Extending a lower bound as orbitals are added: 6 electrons in 7 orbitals of vinylborane with its C1–C2–B–H7 dihedral at 150°

Vinylborane (C₂H₅B, SMILES C=CB, with its heavy atoms numbered from the left), turned about its C2–B bond so that the dihedral C1–C2–B–H7 is 150° (from 0°). Bond lengths in Å: C1–C2 1.33; C2–H6 1.09. We keep 6 electrons in 7 localized RHF/cc-pVDZ orbitals, and freeze the other 16. Filled in the mean field: 1 = σ(C1–C2), 2 = σ(C2–H6), 3 = π(C1–C2). Empty: 4 = π*(C1–C2), 5 = σ*(C2–H6), 6 = σ*(C1–C2), 7 = p(B).

Let a_p and b_p remove an up and a down electron from orbital p, and E_pq = a_p†a_q + b_p†b_q. Then H = Σ h_pq E_pq + ½ Σ (pq|rs) (E_pq E_rs − δ_qr E_ps) is defined by these rounded integrals, with h_pq = h_qp and (pq|rs) = (qp|rs) = (rs|pq). Any others are set to zero. That can drop small repulsion integrals. With that and the rounding, this H is only a model of the active space. Energies are in millihartree.
h11 = −3392, h22 = −2883, h33 = −2472, h44 = −2295, h55 = −2031, h66 = −2096, h77 = −1349, h12 = −142, h13 = −9, h14 = 6, h15 = −35, h16 = 170, h17 = −60, h23 = 3, h24 = −1, h25 = −331, h26 = 72, h27 = 61, h34 = 207, h35 = 2, h36 = −1, h37 = 228, h45 = −2, h46 = 1, h47 = 1, h56 = 39, h57 = −11, h67 = −26
(11|11) = 766, (11|22) = 413, (11|33) = 502, (11|44) = 521, (11|55) = 431, (11|66) = 684, (11|77) = 262, (22|22) = 693, (22|33) = 366, (22|44) = 395, (22|55) = 641, (22|66) = 428, (22|77) = 253, (33|33) = 430, (33|44) = 452, (33|55) = 370, (33|66) = 484, (33|77) = 261, (44|44) = 507, (44|55) = 401, (44|66) = 529, (44|77) = 255, (55|55) = 647, (55|66) = 447, (55|77) = 254, (66|66) = 669, (66|77) = 264, (77|77) = 471
(12|12) = 16, (13|13) = 62, (14|14) = 24, (15|15) = 19, (16|16) = 144, (23|23) = 16, (24|24) = 23, (25|25) = 154, (26|26) = 20, (34|34) = 129, (36|36) = 26, (37|37) = 23, (45|45) = 18, (46|46) = 41, (56|56) = 24
(11|17) = 25, (11|25) = 104, (11|26) = −30, (11|37) = −67, (22|12) = 26, (22|15) = 28, (22|16) = −85, (22|27) = −26, (22|34) = −106, (22|37) = −35, (22|47) = 31, (33|25) = 73, (33|26) = −14, (33|37) = −44, (44|17) = 12, (44|25) = 88, (44|26) = −14, (44|37) = −54, (55|12) = 18, (55|15) = 20, (55|16) = −96, (55|27) = −23, (55|34) = −108, (55|37) = −36, (55|47) = 32, (66|17) = 21, (66|25) = 111, (66|26) = −22, (66|37) = −63, (77|16) = −29, (77|25) = 38, (77|34) = −43, (77|37) = 44, (77|47) = 12, (77|56) = 15
(12|15) = 16, (12|26) = −13, (12|56) = −15, (13|17) = −16, (13|24) = −16, (13|45) = −12, (13|46) = 45, (14|36) = 25, (15|26) = −13, (15|56) = −19, (16|25) = −40, (16|34) = 103, (16|47) = −29, (17|46) = −13, (23|24) = −18, (23|45) = −14, (24|35) = −13, (24|45) = 18, (24|46) = −12, (25|34) = −37, (25|37) = −12, (25|47) = 13, (26|56) = 18, (34|47) = −34, (35|45) = −14

We have numbered the empty orbitals roughly in order of falling occupation, from a preliminary diagonalization of the whole active space. We begin with orbitals 1 to 4, dropping every term of H that has another, and then bring back the others one at a time. H, E₀, the operators and the sums over orbitals always refer to the orbitals kept so far.

E₀ is the lowest energy of this finite-basis H for 6 electrons with total spin 0. ⟨H⟩ is linear in the moments γ_pq = ⟨E_pq⟩ and Γ(pq|rs) = ⟨E_pq E_rs⟩ − δ_qr γ_ps, the spin-free one- and two-electron reduced density matrices (RDMs). As H is real, we can take the state to be real, with γ_pq = γ_qp and Γ(pq|rs) = Γ(rs|pq) = Γ(qp|sr). Minimizing ⟨H⟩ over all values of the moments that meet a chosen set of necessary conditions is a semidefinite program, and gives a lower bound (the variational 2-RDM method, or bootstrap).

Our operators are the excitations E_pq, the triplet excitations M_pq = √6 b_p†a_q, the singlet pairs S_pq = b_q a_p + b_p a_q, the triplet pairs T_pq = √6 a_q a_p, the hole pairs S† and T†, and c_p = √2 a_p and c†. The square roots only clear fractions. Averaging a state over all directions of its spin leaves γ and Γ unchanged, so we always do so, for trial states too. Then γ and Γ determine the averages of our operators' products. Normal ordering gives
⟨E_pq†E_rs⟩ = δ_pr γ_qs + Γ(qp|rs)
⟨M_pq†M_rs⟩ = 3δ_pr γ_qs − Γ(qp|rs) − 2Γ(qs|rp)
⟨S_pq†S_rs⟩ = Γ(pr|qs) + Γ(ps|qr)
⟨T_pq†T_rs⟩ = Γ(pr|qs) − Γ(ps|qr)
For holes, add 2δ_pq w_rs + 2δ_rs w_pq − δ_ps w_rq − δ_rq w_ps to each Γ(pq|rs), where w = δ − γ.

The N-representability conditions that we impose are:
- Sum rules, two for the number of electrons and one for the total spin: Σ γ_pp = 6, Σ_r Γ(pq|rr) = 5γ_pq and Σ_r Γ(pr|rq) = −γ_pq.
- Box bounds: 0 ≤ γ_pp ≤ 2, 0 ≤ Γ(pp|qq) ≤ 4, and any other γ is within ±1 and Γ within ±2.
- ⟨A†A⟩ ≥ 0 for each single operator A above.
- The square O†O has ⟨O†O⟩ ≥ 0 for every real combination O of the operators in a chosen basis, so that their moment matrix ⟨A†B⟩ is positive semidefinite. It has a block for each type of operator, and the constant 1 counts as type E. Complete blocks give the P (S, T), Q (S†, T†) and G (E, M) conditions. With only two holes, as at the start, Q alone would already be exact.

This H is small enough to diagonalize, so we do that first. To make a trial state, we take the main kets of the exact lowest state, and optimize and round their amplitudes. This trial state, which we don't normalize, gives an upper bound. In its kets, pq creates the singlet pair a_p†b_q† + a_q†b_p†, and pp creates a_p†b_p†.
ψ = 500|11 22 33⟩ − 90|11 22 44⟩ − 11|11 22 34⟩ − 6|11 33 44⟩ − 4|14 22 33⟩ − 4|22 33 44⟩ − |12 33 44⟩
Its energy is U ≈ −10693.384, and its correlation energy, counted from its first ket, is 24. The orbitals hold 2.00, 2.00, 1.94 and 0.06 electrons. By the gap we mean U minus the lower bound, and by a gain or loss a rise or fall of the lower bound. We also solve with complete blocks beforehand, and use that bound and E₀ to judge our progress and decide when to stop.

We start with the operators that act only within orbitals {3, 4}:
Block E: 1, E33, E34, E43, E44
Block M: M33, M34, M43, M44
Block S: S33, S34, S44
Block S†: S33†, S34†, S44†
Block T: T34
Block T†: T34†
Block c: c3, c4
Block c†: c3†, c4†
The bound is then −12044.

At each step we look for single operators or small groups that would rule out the current minimizer, and shortlist them, mainly by cheap estimates that use ψ. We try each candidate by solving again, and keep the one that raises the bound most per operator. Those that we show or work through are picked afterwards: the winner, and a sample that favours large gains and violations. Choices are made before rounding, and ties or very near ties are broken arbitrarily. Gains, losses and computed bounds follow from the rounded gaps, so a very small gain or loss shows as zero. Moments, matrix entries, weights and other diagnostics are each rounded from unrounded values, so they can disagree in the last digits, or show as zero when small. Numbers are computed in floating point unless they are called proved. Proved bounds are rounded outwards, and the windows between them come from the printed numbers, as do percentages. By the minimizer we mean the optimal moments, taken near their analytic centre if they aren't unique.

The dual solution is a certificate: it writes ⟨H⟩ as the bound plus nonnegative terms, such as weighted squares. A term's slack is its value in ψ, so the slacks add up to the gap and show where the bound, or ψ, falls short. In a tight certificate, an operator's square can therefore have a large weight only if the operator nearly annihilates ψ. A certificate's split into squares isn't unique, so squares that we quote in different places can come from different splits.

Step 1. The gap is 1351. We try 50 candidates, and show 11.
(a) The minimizer has Γ(11|34) = −2 (−0.07 in ψ; coefficient 0 in ⟨H⟩). For A = E34, B = E11 and C = E33,
⟨A†A⟩ = γ44 + Γ(34|43) = 0.06
⟨A†B⟩ = Γ(11|34) = −2, ⟨B†B⟩ = γ11 + Γ(11|11) = 4
⟨A†C⟩ = γ34 + Γ(33|34) = 0, ⟨B†C⟩ = Γ(11|33) = 3.87, ⟨C†C⟩ = γ33 + Γ(33|33) = 3.87
So O = A + 0.8B − 0.6C has ⟨O†O⟩ = −2.9, against 0.28 in ψ.
Adding E11 would constrain Γ(11|34), whose box-bound term has slack 214. It gains 424.
(b) The minimizer has Γ(13|41) = −2 (0.03 in ψ; coefficient 0 in ⟨H⟩), Γ(11|34) = −2 (−0.07 in ψ; coefficient 0 in ⟨H⟩), γ11 = 2, γ44 = 0.06, Γ(11|11) = 2, Γ(33|44) = 0 and Γ(34|43) = 0. For O = M11 − M34,
⟨O†O⟩ = [3γ11 − 3Γ(11|11)] + [3γ44 − 2Γ(33|44) − Γ(34|43)] + 2[Γ(11|34) + 2Γ(13|41)] = 0.00 + 0.18 − 12.00 = −11.82, against 0.2 in ψ.
Adding M11 would constrain Γ(11|34) and Γ(13|41), whose box-bound terms have slack 214 + 30 = 244. It gains 108.
(c) The minimizer has Γ(14|14) = −2 (−0.02 in ψ; coefficient 24 in ⟨H⟩, counting every term with this moment) and Γ(44|44) = 0.06. For O = S44 + 0.6 S11,
⟨O†O⟩ = 2Γ(44|44) + 0.72Γ(11|11) + 2.4Γ(14|14) = 0.12 + 1.44 − 4.80 = −3.24, against 1.5 in ψ.
Adding S11 would constrain Γ(13|13) and Γ(14|14), whose box-bound terms have slack 124 + 48 = 172. It gains 57.
Gains from other candidates: E12 → 225; E21 → 225; E23 → 6; E32 → 4; M22 → 108; S24 → 0; S11† and S22† → 354; T14 → 6.
We keep E11, which counts the electrons in σ(C1–C2). The new certificate has E11 in the square of E11 + 0.77 E34 + 0.45 E33 − 2.91 + …, with weight 117.

Step 2. The gap is 927. We try 50 candidates, and show 12.
Slack in each block or other part of the certificate, leaving out any that rounds to zero: box bounds 926, single operators 1.
Terms with most slack, taking at most one from each block: 62(2 + Γ(13|13)) has 124; 52(2 − Γ(11|12)) has 104; 52(2 − Γ(12|33)) has 104.
(a) The minimizer has Γ(12|44) = 2 (0.00 in ψ; coefficient 0 in ⟨H⟩), γ22 = 2, γ44 = 0.06, Γ(12|21) = −2 and Γ(44|44) = 0.06. For O = E12 − E44,
⟨O†O⟩ = [γ22 + Γ(12|21)] + [γ44 + Γ(44|44)] − 2Γ(12|44) = 0.00 + 0.12 − 4.00 = −3.88, against 0.13 in ψ.
Adding E12 would constrain Γ(11|12), Γ(12|33), Γ(12|44) and γ12, whose box-bound terms have slack 104 + 104 + 104 + 24 = 336. It gains 323.
(b) The minimizer has γ11 = 2. For O = E21 − E44,
⟨O†O⟩ = [γ11 + Γ(12|21)] + [γ44 + Γ(44|44)] − 2Γ(12|44) = 0.00 + 0.12 − 4.00 = −3.88, against 0.13 in ψ.
Adding E21 would constrain Γ(11|12), Γ(12|33), Γ(12|44) and γ12, whose box-bound terms have slack 104 + 104 + 104 + 24 = 336. It gains 312.
Gains from other candidates: E23 → 6; E32 → 4; E41 → 0; M41 → 0; S11 → 57; S11 and S22 → 231; S11† → 172; S11† and S22† → 354; S22† → 150; c1† → 30.
We keep E12, which moves an electron from σ(C2–H6) to σ(C1–C2). Since E12 puts an electron into the nearly full σ(C1–C2), it nearly annihilates ψ, and its square averages to only 0.0003 there. The new certificate has E12 in the square of E12 − 0.04 E11 − 0.04 E33 − 0.04 E44 + …, with weight 617.

In tables, O combines the new operators, and perhaps some already in the basis, so that its square has a negative average at the minimizer.

Steps 3 to 10, showing only what we keep:
step | gap | add | O | ⟨O†O⟩ | in ψ | gain
3 | 604 | S11†, S22† | S11† + S22† + S33† | −24 | 0.2 | 353
4 | 251.0 | M12 | M12 + M34 | −7.8 | 0.19 | 77.2
5 | 173.8 | M11 | M11 − M34 | −7.8 | 0.19 | 71.6
6 | 102.2 | c1† | c1† + c3† | −1.9 | 0.06 | 29.5
7 | 72.7 | M14, M32 | M14 + M32 | −7.8 | 0.19 | 31.5
8 | 41.2 | T12† | T12† − T34† | −6.0 | 0 | 32.2
9 | 8.99 | M23 | M23 − M33 | −6.0 | <0.01 | 8.32
10 | 0.673 | M41 | M11 + 0.7 M14 − 0.7 M44 − 0.06 M41 | −0.015 | 0.011 | 0.364

With 12 operators added, the gap is 0.309. We stop here, and accept this gap against the 0.023 that complete blocks would leave. We try removing each operator in turn, and drop S33, S34, S44, T34, c3 and c4, which add little. The gap is then 0.309.

The sum-of-squares certificate for the conditions that we chose, rounded to rational numbers and verified in exact arithmetic, proves E₀ ≥ −10693.694.

With the trial state, we have proved −10693.694 ≤ E₀ ≤ −10693.384, a window of 0.310, or 1.3% of ψ's correlation energy. Our earlier diagonalization gave E₀ ≈ −10693.408, so the lower bound is off by 0.286 and the upper by 0.024.

Now bring back orbital 5, σ*(C2–H6). That can lower E₀, so the last lower bound need not hold.

As before, we first diagonalize H, solve with complete blocks, and make a trial state:
ψ = 200|11 22 33⟩ − 36|11 22 44⟩ − 17|11 33 55⟩ − 4|11 22 34⟩ − 4|11 23 45⟩ + 3|11 44 55⟩ − 3|15 22 33⟩ − 2|11 33 44⟩ − 2|14 22 33⟩ − 2|22 33 44⟩ + |11 25 34⟩ − |22 33 55⟩
Its energy is U ≈ −10709.588, and its correlation energy, counted from its first ket, is 41. The orbitals hold 2.00, 1.98, 1.93, 0.07 and 0.02 electrons.

With the basis that we have, the bound is −13107.

No operator in the basis acts on the new orbital yet. So for as long as box bounds account for over 30% of the gap, we try whole classes of operators that do, and keep the class that gains most per operator if it closes at least a fifth of the gap. The gap is 2397.
Terms with most slack: 154(2 + Γ(25|25)) has 282; 132(2 − Γ(22|25)) has 265; 132(2 − Γ(25|55)) has 265.
The off-diagonal moments that lower the minimizer's energy most, relative to ψ, are Γ(34|55) = 1.97 (0.00 in ψ; coefficient −216 in ⟨H⟩), Γ(11|25) = −2 (0.00 in ψ; coefficient 208 in ⟨H⟩), Γ(25|44) = −2 (0.00 in ψ; coefficient 176 in ⟨H⟩) and Γ(25|33) = −2 (0.00 in ψ; coefficient 146 in ⟨H⟩).
add | gain
E15, E25, E35, E45 | 1382
E15, E25, E35, E45, E51, E52, E53, E54, E55 | 1925
E51, E52, E53, E54 | 1267
M15, M25, M35, M45 | 1447
M15, M25, M35, M45, M51, M52, M53, M54, M55 | 2099
M51, M52, M53, M54 | 1284
S15, S25, S35, S45, S55 | 370
S15†, S25†, S35†, S45†, S55† | 1261
T15, T25, T35, T45 | 32
T15†, T25†, T35†, T45† | 67
We keep M15, M25, M35 and M45.

The gap is 950.
Terms with most slack: 154(2 + Γ(25|25)) has 282; 61(2 − Γ(25|34)) has 118.
Off the diagonal, the energy is lowered most by Γ(11|25) = −1.99 (0.00 in ψ; coefficient 208 in ⟨H⟩), Γ(25|33) = −2 (0.00 in ψ; coefficient 146 in ⟨H⟩), Γ(25|25) = −2 (−0.17 in ψ; coefficient 154 in ⟨H⟩) and Γ(34|55) = 0.98 (0.00 in ψ; coefficient −216 in ⟨H⟩).
add | gain
E15, E25, E35, E45 | 298
E15, E25, E35, E45, E51, E52, E53, E54, E55 | 804
E51, E52, E53, E54 | 319
M51, M52, M53, M54 | 515
M51, M52, M53, M54, M55 | 652
S15, S25, S35, S45, S55 | 47
S15†, S25†, S35†, S45†, S55† | 627
T15, T25, T35, T45 | 44
T15†, T25†, T35†, T45† | 148
We keep M51, M52, M53, M54 and M55.

The gap is 298.1.
Off the diagonal, the energy is lowered most by Γ(25|34) = 2 (0.06 in ψ; coefficient −74 in ⟨H⟩), Γ(24|54) = −2 (0.00 in ψ; coefficient 36 in ⟨H⟩) and Γ(23|54) = 2 (0.00 in ψ; coefficient −28 in ⟨H⟩).
add | gain
E15, E25, E35, E45 | 154.4
E15, E25, E35, E45, E51, E52, E53, E54, E55 | 164.1
E51, E52, E53, E54 | 137.5
S15, S25, S35, S45, S55 | 0.0
S15†, S25†, S35†, S45†, S55† | 140.9
T15, T25, T35, T45 | 0.0
T15†, T25†, T35†, T45† | 72.3
We keep E15, E25, E35 and E45.

The gap is 143.7.
Off the diagonal, the energy is lowered most by Γ(24|54) = −2 (0.00 in ψ; coefficient 36 in ⟨H⟩), Γ(23|54) = 2 (0.00 in ψ; coefficient −28 in ⟨H⟩) and Γ(13|54) = 1.00 (0.00 in ψ; coefficient −24 in ⟨H⟩).
add | gain
E51, E52, E53, E54 | 9.5
E51, E52, E53, E54, E55 | 9.7
S15, S25, S35, S45, S55 | 0.1
S15†, S25†, S35†, S45†, S55† | 130.6
T15, T25, T35, T45 | 0.0
T15†, T25†, T35†, T45† | 53.9
We keep S15†, S25†, S35†, S45† and S55†.

If a square averages to −v at the minimizer, forcing it up to zero should raise the bound by about kv²/2, where k is its stiffness. A new operator often gains more than that, since it allows other squares too. One extra solve gives the stiffness of every square: 1/k = gᵀ(∇²Φ)⁻¹g, where g is the gradient of that average with respect to the independent moments, and Φ = −μ Σ log det is the interior-point solver's barrier, summed over the blocks and scalar inequalities, at the central path's point with μ = gap/200. These estimates can be a poor guide, so we leave them out at steps where box bounds account for much of the gap, and out of a step's table, or its set of worked examples, if that has an estimate far above the gap.

Step 1. The gap is 13.13. We try 40 candidates, and show 6.
Slack by part: single operators 0.1, E 7.0, M 3.4, S† 2.4, T† 0.2.
add | lowest eigenvector of the enlarged matrix | eigenvalue −v | eigenvector's square in ψ | k | kv²/2 | gain
E32 | 0.8 E45 − 0.5 E32 + 0.3 E35 − 0.2 E12 + … | −0.025 | 0.011 | 1.7 | <0.01 | 0.69
E52 | 0.7 E25 − 0.7 E34 − 0.2 E43 + 0.2 E52 + … | −0.051 | 0.019 | 6200 | 8.1 | 7.42
M21 | 0.8 M34 + 0.5 M21 + 0.2 M12 − 0.1 M43 + … | −0.038 | 0.013 | 110 | 0.08 | 0.46
M24 | 0.7 M24 − 0.6 M45 + 0.2 M54 − 0.1 M23 + … | −0.11 | 0.036 | 3.6 | 0.02 | 0.78
S25, S33, S44 | 0.7 S25 + 0.7 S44 + 0.1 S33 | −0.078 | 0.0019 | 190 | 0.58 | 0.71
T25, T34 | 0.7 T25 − 0.7 T34 | −0.041 | 0.0027 | 68 | 0.06 | 0.06
We keep E52, which moves an electron from σ(C2–H6) to σ*(C2–H6). To see why E25 and E52 go together, note that E25|11 33 55⟩ = E52|11 22 33⟩. These kets have amplitudes −17 and 200 in ψ, so they cancel in E25 + 0.085 E52. Its square averages to 0.0018 in ψ, against 0.016 for E25 alone. The new certificate has E52 in the square of E25 − 0.5 E34 + 0.13 E52 − 0.53 + …, with weight 209, and its cross terms with E52 supply 52 of the coefficient 154 of Γ(25|25) in ⟨H⟩.

Step 2. The gap is 5.71. We try 38 candidates, and show 12.
(a) The minimizer has Γ(23|45) = 0.049 (0.023 in ψ; coefficient −28 in ⟨H⟩), Γ(45|54) = −0.015 (0.001 in ψ; coefficient 18 in ⟨H⟩), γ22 = 1.98, γ55 = 0.022 and Γ(23|32) = −1.92. For O = E45 − 0.6 E32,
⟨O†O⟩ = [γ55 + Γ(45|54)] + 0.36[γ22 + Γ(23|32)] − 1.2Γ(23|45) = 0.007 + 0.022 − 0.059 = −0.030, against 0.015 in ψ.
Adding E32 would give the enlarged matrix the lowest eigenvalue −0.026, whose eigenvector's square has stiffness 1.3, which suggests a gain of less than 0.01. It gains 0.95.
(b) The minimizer has Γ(24|54) = −0.029 (0.000 in ψ; coefficient 36 in ⟨H⟩), Γ(44|55) = 0.028 (0.003 in ψ), γ44 = 0.070, Γ(22|44) = 0.114 and Γ(24|42) = −0.05. For O = M45 − 0.9 M24,
⟨O†O⟩ = [3γ55 − 2Γ(44|55) − Γ(45|54)] + 0.81[3γ44 − 2Γ(22|44) − Γ(24|42)] + 5.4Γ(24|54) = 0.025 + 0.026 − 0.157 = −0.106, against 0.048 in ψ.
Adding M24 would give eigenvalue −0.077 and stiffness 0.029, so we expect less than 0.01. It gains 0.37.
Gains from other candidates: E22 → 0.31; E55 → 0.31; M13 → 0.08; S22, S34 and S55 → 0.30; S34 and S55 → 0.18; S12† → 0.17; S13† → 0.02; S14† → 0.08; T24, T35 and T45 → 0.15; T15† → 0.04.
We keep E32, which moves an electron from σ(C2–H6) to π(C1–C2). Since E32 puts an electron into the nearly full π(C1–C2), it nearly annihilates ψ, and its square averages to only 0.067 there. The new certificate has E32 in the square of E45 − 0.52 E32 + 0.47 E35 + 0.04 E33 − 0.14 + …, with weight 49, and its cross terms with E32 supply 5.4 of the coefficient 6 of γ23 in ⟨H⟩.

Step 3. The gap is 4.76. We try 37 candidates.
Slack by part: single operators 0.07, E 1.29, M 2.00, S† 1.21, T† 0.19.
Off the diagonal, the energy is lowered most by Γ(11|25) = −0.022 (−0.002 in ψ; coefficient 208 in ⟨H⟩), Γ(25|33) = −0.019 (−0.001 in ψ; coefficient 146 in ⟨H⟩) and Γ(25|34) = 0.091 (0.058 in ψ; coefficient −74 in ⟨H⟩).
As a check, we then solve for each operator not yet in block E, with these gains: E13 → 0.04; E14 → 0.17; E21 → 0.12; E22 → 0.09; E23 → 0.04; E24 → 0.49; E31 → 0.03; E41 → 0.04; E42 → 0.01; E51 → 0.24; E53 → 0.02; E54 → 0.13; E55 → 0.09.
And for each not yet in block M: M13 → 0.07; M21 → 0.11; M22 → 0.00; M24 → 0.54; M31 → 0.04; M42 → 0.12.
And for each not yet in block S†: S12† → 0.22; S13† → 0.02; S14† → 0.15; S23† → 0.07; S24† → 0.01.
And for each not yet in block T†: T13† → 0.00; T14† → 0.05; T15† → 0.00; T23† → 0.03; T24† → 0.00; T25† → 0.01; T35† → 0.00; T45† → 0.01.
The best of these is also the best of our candidates. We keep M24, which moves an electron from π*(C1–C2) to σ(C2–H6) and flips its spin. Note that M24|11 23 45⟩ = M53|11 22 33⟩ and M24|11 25 34⟩ = −M53|11 22 33⟩. In ψ, |11 23 45⟩, |11 25 34⟩ and |11 22 33⟩ have amplitudes −4, 1 and 200, so they cancel in M24 + 0.025 M53. Its square averages to 0.0018 in ψ, against 0.0055 for M24 alone. The new certificate has M24 in the square of M24 − 0.51 M45 − 0.41 M14 + 0.21 M54 + …, with weight 8.9, and its cross terms with M24 supply 27 of the coefficient 36 of Γ(24|54) in ⟨H⟩.

With 21 operators added, the gap is 4.22. We stop here, and accept this gap against the 2.341 that complete blocks would leave. We try removing each operator in turn, and drop c1†, c3† and c4†, which add little. The gap is then 4.22.

The sum-of-squares certificate for the conditions that we chose, rounded to rational numbers and verified in exact arithmetic, proves E₀ ≥ −10713.82.

With the trial state, we have proved −10713.82 ≤ E₀ ≤ −10709.58, a window of 4.24, or 10% of ψ's correlation energy. Our earlier diagonalization gave E₀ ≈ −10709.89, so the lower bound is off by 3.93 and the upper by 0.31.

Now bring back orbital 6, σ*(C1–C2).

As before, we first diagonalize H, solve with complete blocks, and make a trial state:
ψ = 500|11 22 33⟩ − 81|11 22 44⟩ − 43|11 33 55⟩ − 26|22 33 66⟩ − 14|16 22 34⟩ + 11|13 22 46⟩ − 10|11 23 45⟩ − 9|11 22 34⟩ − 8|15 22 33⟩ + 7|11 26 33⟩ + 7|11 44 55⟩ + 7|22 44 66⟩ − 6|11 22 66⟩ − 6|11 33 44⟩ − 6|22 33 44⟩ − 4|12 33 56⟩ − 4|14 22 33⟩ − 3|11 25 33⟩ − 3|16 22 33⟩ + 3|16 25 33⟩ − 3|22 33 55⟩ − 2|16 25 44⟩ + 2|16 34 55⟩ + 2|33 55 66⟩
Its energy is U ≈ −10732.915, and its correlation energy, counted from its first ket, is 64. The orbitals hold 1.99, 1.98, 1.94, 0.06, 0.02 and 0.01 electrons.

With the basis that we have, the bound is −15128.

The gap is 4395.
Slack by part: box bounds 4350, single operators 9, E 9, M 19, S† 8.
Terms with most slack: 206(2 + Γ(16|43)) has 419; 206(2 + Γ(16|34)) has 381; 144(2 + Γ(16|16)) has 273.
Off the diagonal, the energy is lowered most by Γ(16|43) = −2 (0.03 in ψ; coefficient 206 in ⟨H⟩), Γ(16|55) = 2 (0.00 in ψ; coefficient −192 in ⟨H⟩), Γ(16|34) = −2 (−0.15 in ψ; coefficient 206 in ⟨H⟩) and Γ(16|22) = 2 (−0.02 in ψ; coefficient −170 in ⟨H⟩).
add | gain
E16, E26, E36, E46, E56 | 2383
E16, E26, E36, E46, E56, E61, E62, E63, E64, E65, E66 | 3662
E61, E62, E63, E64, E65 | 1794
M16, M26, M36, M46, M56 | 2305
M16, M26, M36, M46, M56, M61, M62, M63, M64, M65, M66 | 3740
M61, M62, M63, M64, M65 | 1932
S16, S26, S36, S46, S56, S66 | 398
S16†, S26†, S36†, S46†, S56†, S66† | 1661
T16, T26, T36, T46, T56 | 153
T16†, T26†, T36†, T46†, T56† | 319
We keep E16, E26, E36, E46 and E56.

The gap is 2012.
Slack by part: box bounds 1887, single operators 6, E 75, M 30, S† 14.
Terms with most slack: 170(2 + Γ(16|66)) has 340; 144(2 + Γ(16|16)) has 273; 90(2 + Γ(13|64)) has 180.
Off the diagonal, the energy is lowered most by Γ(16|55) = 2 (0.00 in ψ; coefficient −192 in ⟨H⟩), Γ(16|16) = −2 (−0.10 in ψ; coefficient 144 in ⟨H⟩) and Γ(13|64) = −2 (0.00 in ψ; coefficient 90 in ⟨H⟩).
add | gain
E61, E62, E63, E64, E65 | 809
E61, E62, E63, E64, E65, E66 | 1279
M16, M26, M36, M46, M56 | 890
M16, M26, M36, M46, M56, M61, M62, M63, M64, M65, M66 | 1922
M61, M62, M63, M64, M65 | 653
S16, S26, S36, S46, S56, S66 | 444
S16†, S26†, S36†, S46†, S56†, S66† | 1273
T16, T26, T36, T46, T56 | 53
T16†, T26†, T36†, T46†, T56† | 72
We keep E61, E62, E63, E64, E65 and E66.

The gap is 733.
Slack by part: box bounds 698, single operators 3, E 24, M 5, S† 3.
Terms with most slack: 90(2 + Γ(13|64)) has 180; 90(2 + Γ(13|46)) has 177.
Off the diagonal, the energy is lowered most by Γ(16|55) = 2 (0.00 in ψ; coefficient −192 in ⟨H⟩), Γ(13|64) = −2 (0.00 in ψ; coefficient 90 in ⟨H⟩) and Γ(13|46) = −2 (−0.03 in ψ; coefficient 90 in ⟨H⟩).
add | gain
M16, M26, M36, M46, M56 | 683
M16, M26, M36, M46, M56, M61, M62, M63, M64, M65, M66 | 696
M61, M62, M63, M64, M65 | 195
S16, S26, S36, S46, S56, S66 | 0
S16†, S26†, S36†, S46†, S56†, S66† | 341
T16, T26, T36, T46, T56 | 0
T16†, T26†, T36†, T46†, T56† | 46
We keep M16, M26, M36, M46 and M56.

Step 1. The gap is 50.2. We try 29 candidates, and show 10.
(a) The minimizer has Γ(13|64) = 0.94 (0.00 in ψ; coefficient 90 in ⟨H⟩), γ33 = 1.92, γ66 = 0.04, Γ(13|31) = −1.92 and Γ(46|64) = −0.04. For O = E13 − E46,
⟨O†O⟩ = [γ33 + Γ(13|31)] + [γ66 + Γ(46|64)] − 2Γ(13|64) = 0.00 + 0.00 − 1.88 = −1.88, against 0.04 in ψ.
Adding E13 gains 21.0.
(b) The minimizer has Γ(14|63) = −2 (0.00 in ψ; coefficient 50 in ⟨H⟩), Γ(11|66) = 0.01, Γ(16|61) = 0.01, Γ(33|44) = 0.02 and Γ(34|43) = 0.00. For O = T16 − T34,
⟨O†O⟩ = [Γ(11|66) − Γ(16|61)] + [Γ(33|44) − Γ(34|43)] − 2[Γ(13|64) − Γ(14|63)] = 0.00 + 0.02 − 5.88 = −5.86, against 0.02 in ψ.
Adding T16 and T34 gains 9.8.
(c) The minimizer has Γ(14|63) = −2 (0.00 in ψ; coefficient 50 in ⟨H⟩) and Γ(13|64) = 0.94 (0.00 in ψ; coefficient 90 in ⟨H⟩). For A = T16† and B = T34†,
⟨A†A⟩ = 6 − 3γ11 − 3γ66 + Γ(11|66) − Γ(16|61) = 0
⟨A†B⟩ = Γ(13|64) − Γ(14|63) = 2.94, ⟨B†B⟩ = 6 − 3γ33 − 3γ44 + Γ(33|44) − Γ(34|43) = 0.00
So O = A − B has ⟨O†O⟩ = −5.9, against 0.02 in ψ.
Adding T16† gains 9.8.
Gains from other candidates: E14 → 11.3; E31 → 19.3; M13 → 12.1; S16† → 10.6; S66† → 8.2; T14 and T36 → 6.8; T15† → 0.7.
We keep E13, which moves an electron from π(C1–C2) to σ(C1–C2). The new certificate has E13 in the square of E13 + 0.65 E64 − 0.07 E45 − 0.04 + …, with weight 167, and its cross terms with E13 supply all of the coefficient −24 of Γ(13|54) in ⟨H⟩.

Step 2. The gap is 29.23. We try 30 candidates, and show 11.
Terms with most slack: the square of E16 + 0.3 E34 + 0.2 E66 − 0.63 + … with weight 445 has 7; the square of M16 − 0.6 M25 + 0.39 M34 − 0.14 M43 + … with weight 85 has 3.5; the square of S11† + 0.58 S22† + 0.29 S33† + 0.15 S44† + … with weight 53 has 2.6.
(a) The minimizer has Γ(14|63) = −0.112 (0.00 in ψ; coefficient 50 in ⟨H⟩), γ33 = 1.92, γ66 = 0.029, Γ(11|33) = 3.80, Γ(13|31) = −1.89, Γ(13|64) = 0.03, Γ(44|66) = 0.04 and Γ(46|64) = 0.00. For O = M46 − 0.9 M13,
⟨O†O⟩ = [3γ66 − 2Γ(44|66) − Γ(46|64)] + 0.81[3γ33 − 2Γ(11|33) − Γ(13|31)] + 1.8[Γ(13|64) + 2Γ(14|63)] = 0.01 + 0.04 − 0.35 = −0.30, against 0.037 in ψ.
Adding M13 would give eigenvalue −0.18 and stiffness 100, so we expect 1.6. It gains 2.46.
(b) The minimizer has Γ(16|16) = −0.28 (−0.10 in ψ; coefficient 144 in ⟨H⟩), γ11 = 1.97, Γ(11|66) = 0.022 and Γ(16|61) = 0.02. For O = M16 − 0.1 M61,
⟨O†O⟩ = [3γ66 − 2Γ(11|66) − Γ(16|61)] + 0.01[3γ11 − 2Γ(11|66) − Γ(16|61)] + 0.6Γ(16|16) = 0.023 + 0.058 − 0.168 = −0.087, against 0.017 in ψ.
Adding M61 would give eigenvalue −0.13 and stiffness 200, so we expect 1.7. It gains 8.32.
(c) The minimizer has Γ(11|11) = 1.944 (1.977 in ψ), γ11 = 1.966 and Γ(66|66) = 0.00. For O = S11† + 0.1 S66†,
⟨O†O⟩ = [4 − 4γ11 + 2Γ(11|11)] + 0.01[4 − 4γ66 + 2Γ(66|66)] + 0.4Γ(16|16) = 0.024 + 0.039 − 0.112 = −0.049, against 0.010 in ψ.
Adding S66† would give eigenvalue −0.12 and stiffness 740, so we expect 5.3. It gains 7.56.
Gains from other candidates: E14 → 4.30; E14, E22 and E23 → 5.83; E21 → 2.20; M21 → 1.28; M65 → 0.68; M66 → 2.53; T16 and T34 → 2.64; T16† → 2.64.
We keep M61, which moves an electron from σ(C1–C2) to σ*(C1–C2) and flips its spin. Note that M16|22 33 66⟩ = −M61|11 22 33⟩. These kets have amplitudes −26 and 500 in ψ, so they cancel in M16 − 0.052 M61. Its square averages to 0.0034 in ψ, against 0.020 for M16 alone. The new certificate has M61 in the square of M16 + 0.33 M34 − 0.29 M25 − 0.09 M61 + …, with weight 104, and its cross terms with M61 supply 54 of the coefficient 144 of Γ(16|16) in ⟨H⟩.

Steps 3 to 12, showing only what we keep:
step | gap | add | O | ⟨O†O⟩ | in ψ | gain
3 | 20.91 | S66† | S33† + 0.8 S11† + 0.2 S44† + 0.1 S66† | −0.073 | 0.012 | 3.62
4 | 17.29 | E14 | E14 + E36 | −0.16 | 0.001 | 3.13
5 | 14.16 | E21 | E34 + 0.8 E21 + 0.2 E43 + 0.1 E61 | −0.038 | 0.019 | 1.74
6 | 12.42 | M22 | M22 − 0.8 M33 | −0.026 | 0.033 | 0.99
7 | 11.43 | E51 | E15 − 0.4 E66 − 0.22 E11 + 0.04 E51 + 0.5 | −0.0015 | 0.0033 | 0.80
8 | 10.63 | E31 | E46 + 0.5 E31 | −0.0088 | 0.0015 | 0.50
9 | 10.13 | E24 | E13 − 0.8 E24 + 0.5 E64 | −0.015 | 0.0019 | 0.40
10 | 9.73 | E22 | E66 − 0.8 E44 − 0.77 E33 + 0.5 E11 + 0.5 E26 + 0.27 E22 | −0.0018 | 0.011 | 0.40
11 | 9.33 | E42 | E35 − 0.7 E24 − 0.1 E42 | −0.0059 | 0.011 | 0.32
12 | 9.01 | E54 | E45 − 0.5 E32 + 0.3 E54 | −0.0068 | 0.020 | 0.27

With 28 operators added, the gap is 8.74. We stop here, and accept this gap against the 5.01 that complete blocks would leave. We try removing each operator in turn, and drop 11 that add little. We keep these, with a gap of 8.94:
Block E: all but E23, E41, E53 and E55
Block M: all but M12, M13, M14, M21, M23, M31, M32, M42, M45, M46, M56, M62, M63, M64, M65 and M66
Block S†: S11†, S22†, S33†, S34†, S44†, S55†, S66†
Block T†: T12†, T34†

The sum-of-squares certificate for the conditions that we chose, rounded to rational numbers and verified in exact arithmetic, proves E₀ ≥ −10741.86.

With the trial state, we have proved −10741.86 ≤ E₀ ≤ −10732.91, a window of 8.95, or 14% of ψ's correlation energy. Our earlier diagonalization gave E₀ ≈ −10733.54, so the lower bound is off by 8.32 and the upper by 0.63.

Now bring back orbital 7, p(B).

As before, we first diagonalize H, solve with complete blocks, and make a trial state:
ψ = 200|11 22 33⟩ − 33|11 22 44⟩ − 17|11 33 55⟩ − 13|11 27 33⟩ + 10|17 22 33⟩ − 10|22 33 66⟩ − 5|11 22 77⟩ − 5|16 22 34⟩ − 4|11 23 45⟩ + 4|13 22 46⟩ − 3|11 22 34⟩ + 3|11 22 47⟩ + 3|11 44 55⟩ − 3|15 22 33⟩ + 3|22 44 66⟩ − 2|11 22 66⟩ + 2|11 25 37⟩ + 2|11 26 33⟩ + 2|11 27 44⟩ − 2|11 33 44⟩ − 2|12 33 56⟩ − 2|14 22 33⟩ − 2|22 33 44⟩ − |11 25 33⟩ − |16 22 33⟩ + |16 25 33⟩ − |16 25 44⟩ + |16 27 34⟩ + |16 34 55⟩ − |17 22 44⟩
Its energy is U ≈ −10741.288, and its correlation energy, counted from the determinant of its most occupied natural orbitals, is 62. The orbitals hold 1.98, 1.97, 1.94, 0.06, 0.02, 0.01 and 0.02 electrons.

With the basis that we have, the bound is −13441.

The gap is 2700.
Slack by part: box bounds 2636, single operators 10, E 31, M 14, S† 9.
Off the diagonal, the energy is lowered most by Γ(11|37) = 2 (0.00 in ψ; coefficient −134 in ⟨H⟩), Γ(37|66) = 2 (0.00 in ψ; coefficient −126 in ⟨H⟩), Γ(37|44) = 2 (0.00 in ψ; coefficient −108 in ⟨H⟩) and γ37 = −0.40 (0.00 in ψ; coefficient 456 in ⟨H⟩).
add | gain
E17, E27, E37, E47, E57, E67 | 2036
E17, E27, E37, E47, E57, E67, E71, E72, E73, E74, E75, E76, E77 | 2679
E71, E72, E73, E74, E75, E76 | 1864
M17, M27, M37, M47, M57, M67 | 1136
M17, M27, M37, M47, M57, M67, M71, M72, M73, M74, M75, M76, M77 | 2162
M71, M72, M73, M74, M75, M76 | 973
S17, S27, S37, S47, S57, S67, S77 | 575
S17†, S27†, S37†, S47†, S57†, S67†, S77† | 716
T17, T27, T37, T47, T57, T67 | 38
T17†, T27†, T37†, T47†, T57†, T67† | 1
We keep E17, E27, E37, E47, E57 and E67.

The gap is 664.
Slack by part: box bounds 450, single operators 10, E 151, M 36, S† 17.
Terms with most slack: 160(2 + Γ(37|77)) has 320; 39(2 + Γ(27|77)) has 77.
Off the diagonal, the energy is lowered most by Γ(34|55) = 1.09 (0.00 in ψ; coefficient −216 in ⟨H⟩), γ37 = −0.46 (0.00 in ψ; coefficient 456 in ⟨H⟩) and Γ(37|77) = −2 (0.00 in ψ; coefficient 88 in ⟨H⟩).
add | gain
E71, E72, E73, E74, E75, E76 | 276
E71, E72, E73, E74, E75, E76, E77 | 643
M17, M27, M37, M47, M57, M67 | 410
M17, M27, M37, M47, M57, M67, M71, M72, M73, M74, M75, M76, M77 | 584
M71, M72, M73, M74, M75, M76 | 318
S17, S27, S37, S47, S57, S67, S77 | 478
S17†, S27†, S37†, S47†, S57†, S67†, S77† | 316
T17, T27, T37, T47, T57, T67 | 76
T17†, T27†, T37†, T47†, T57†, T67† | 4
We keep E71, E72, E73, E74, E75, E76 and E77.

Steps 1 to 3, showing only what we keep:
step | gap | add | O | ⟨O†O⟩ | in ψ | gain
1 | 21.21 | E23 | E23 − 0.3 E54 − 0.1 E73 | −0.032 | 0.014 | 3.42
2 | 17.79 | M37 | M34 + M37 − 0.2 M43 | −0.21 | 0.021 | 0.99
3 | 16.80 | S33, S77 | S77 + 0.1 S33 | −0.045 | 0.022 | 1.29

Step 4. The gap is 15.51. We try 31 candidates, and show 10.
Slack by part: single operators 0.8, E 11.6, M 1.5, S 0.1, S† 1.5.
Off the diagonal, the energy is lowered most by Γ(16|34) = −0.172 (−0.138 in ψ; coefficient 206 in ⟨H⟩), Γ(25|25) = −0.20 (−0.17 in ψ; coefficient 154 in ⟨H⟩), Γ(16|16) = −0.125 (−0.099 in ψ; coefficient 144 in ⟨H⟩) and Γ(11|37) = 0.026 (−0.001 in ψ; coefficient −134 in ⟨H⟩).
add | eigenvector | −v | in ψ | k | kv²/2 | gain
E53 | 0.7 E35 − 0.5 E27 + 0.4 E14 − 0.08 E53 + … | −0.012 | 0.014 | 2600 | 0.19 | 0.55
M17 | 0.6 M17 − 0.6 M34 − 0.2 M11 − 0.2 M22 + … | −0.014 | 0.0073 | 240 | 0.02 | 0.05
M27 | 0.7 M27 + 0.5 M22 + 0.3 M24 − 0.2 M55 + … | −0.037 | 0.012 | 100 | 0.07 | 0.16
M47 | 0.6 M47 − 0.5 M55 + 0.2 M44 − 0.2 M35 + … | −0.033 | 0.020 | 120 | 0.07 | 0.13
M63 | M36 − 0.1 M24 − 0.06 M63 − 0.06 M41 + … | −0.021 | 0.018 | 1100 | 0.24 | 0.28
M73 | 0.6 M34 − 0.6 M37 − 0.4 M25 + 0.05 M73 + … | −0.011 | 0.011 | 1500 | 0.09 | 0.18
S37 | 0.8 S77 + 0.6 S37 + 0.04 S33 | −0.028 | 0.0057 | 2500 | 1.0 | 1.31
S44 | 0.8 S44 − 0.6 S77 + 0.1 S33 | −0.041 | 0.0011 | 86 | 0.07 | 0.08
T12, T25 | T25 − 0.03 T12 | −0.0042 | 0.0038 | 17000 | 0.15 | 0.29
T16, T25 | 0.7 T16 − 0.7 T25 | −0.013 | 0.0032 | 6300 | 0.53 | 0.72
We keep S37, which takes a singlet pair from π(C1–C2) and p(B). The new certificate has S37 in the square of S77 + 0.41 S37 + 0.04 S33, with weight 96.

Steps 5 to 8, showing only what we keep:
step | gap | add | O | ⟨O†O⟩ | in ψ | gain
5 | 14.20 | E53 | E35 + 0.9 E14 − 0.5 E27 − 0.1 E53 + 0.05 E72 | −0.014 | 0.025 | 0.55
6 | 13.65 | T16, T25 | T16 − T25 | −0.022 | 0.0063 | 0.60
7 | 13.05 | M72 | M22 − 0.07 M72 | −0.018 | 0.0092 | 0.30
8 | 12.75 | S27† | S22† − 0.7 S27† + 0.1 S55† | −0.027 | 0.016 | 0.46

With 23 operators added, the gap is 12.29. We stop here, and accept this gap against the 7.11 that complete blocks would leave. We try removing each operator in turn, and drop 11 that add little. We keep these, with a gap of 12.89:
Block E: all but E41 and E55
Block M: M15, M16, M22, M25, M34, M36, M37, M41, M43, M52, M55, M61, M72
Block S: S33, S37, S77
Block S†: S11†, S22†, S27†, S33†, S34†, S44†, S55†, S66†
Block T: T16, T25

The sum-of-squares certificate for the conditions that we chose, rounded to rational numbers and verified in exact arithmetic, proves E₀ ≥ −10754.18. These are some of its main squares:
weight | operator | slack
491 | E16 + 0.26 E34 + 0.17 E11 − 0.68 + … | 1.1
394 | E25 + 0.15 E66 + 0.14 E11 − 0.41 + … | 0.5
294 | E11 + 0.99 E66 + 0.69 E33 − 3.35 + … | 0.8
194 | E13 + 0.44 E64 + 0.24 E46 + 0.1 E67 + … | 0.5
93 | M16 + 0.35 M34 − 0.35 M25 − 0.1 M43 + … | 0.3
Note that M34|11 22 44⟩ = −M43|11 22 33⟩. These kets have amplitudes −33 and 200 in ψ, so they cancel in M34 − 0.17 M43. Its square averages to 0.0069 in ψ, against 0.16 for M34 alone.

With the trial state, we have proved −10754.18 ≤ E₀ ≤ −10741.28, a window of 12.90, or 21% of ψ's correlation energy. Our earlier diagonalization gave E₀ ≈ −10743.42, so the lower bound is off by 10.76 and the upper by 2.14.

Here is a summary, with the gaps that complete blocks would leave, alone and with the T1 and T2 conditions (⟨O†O + OO†⟩ ≥ 0 for every cubic O):
orbitals | operators kept | gap | with P, Q and G | with T1 and T2 too
4 | 27 | 0.309 | 0.023 | 0.023
5 | 45 | 4.22 | 2.341 | 0.303
6 | 62 | 8.94 | 5.01 | 0.704
7 | 74 | 12.89 | 7.11 | 2.226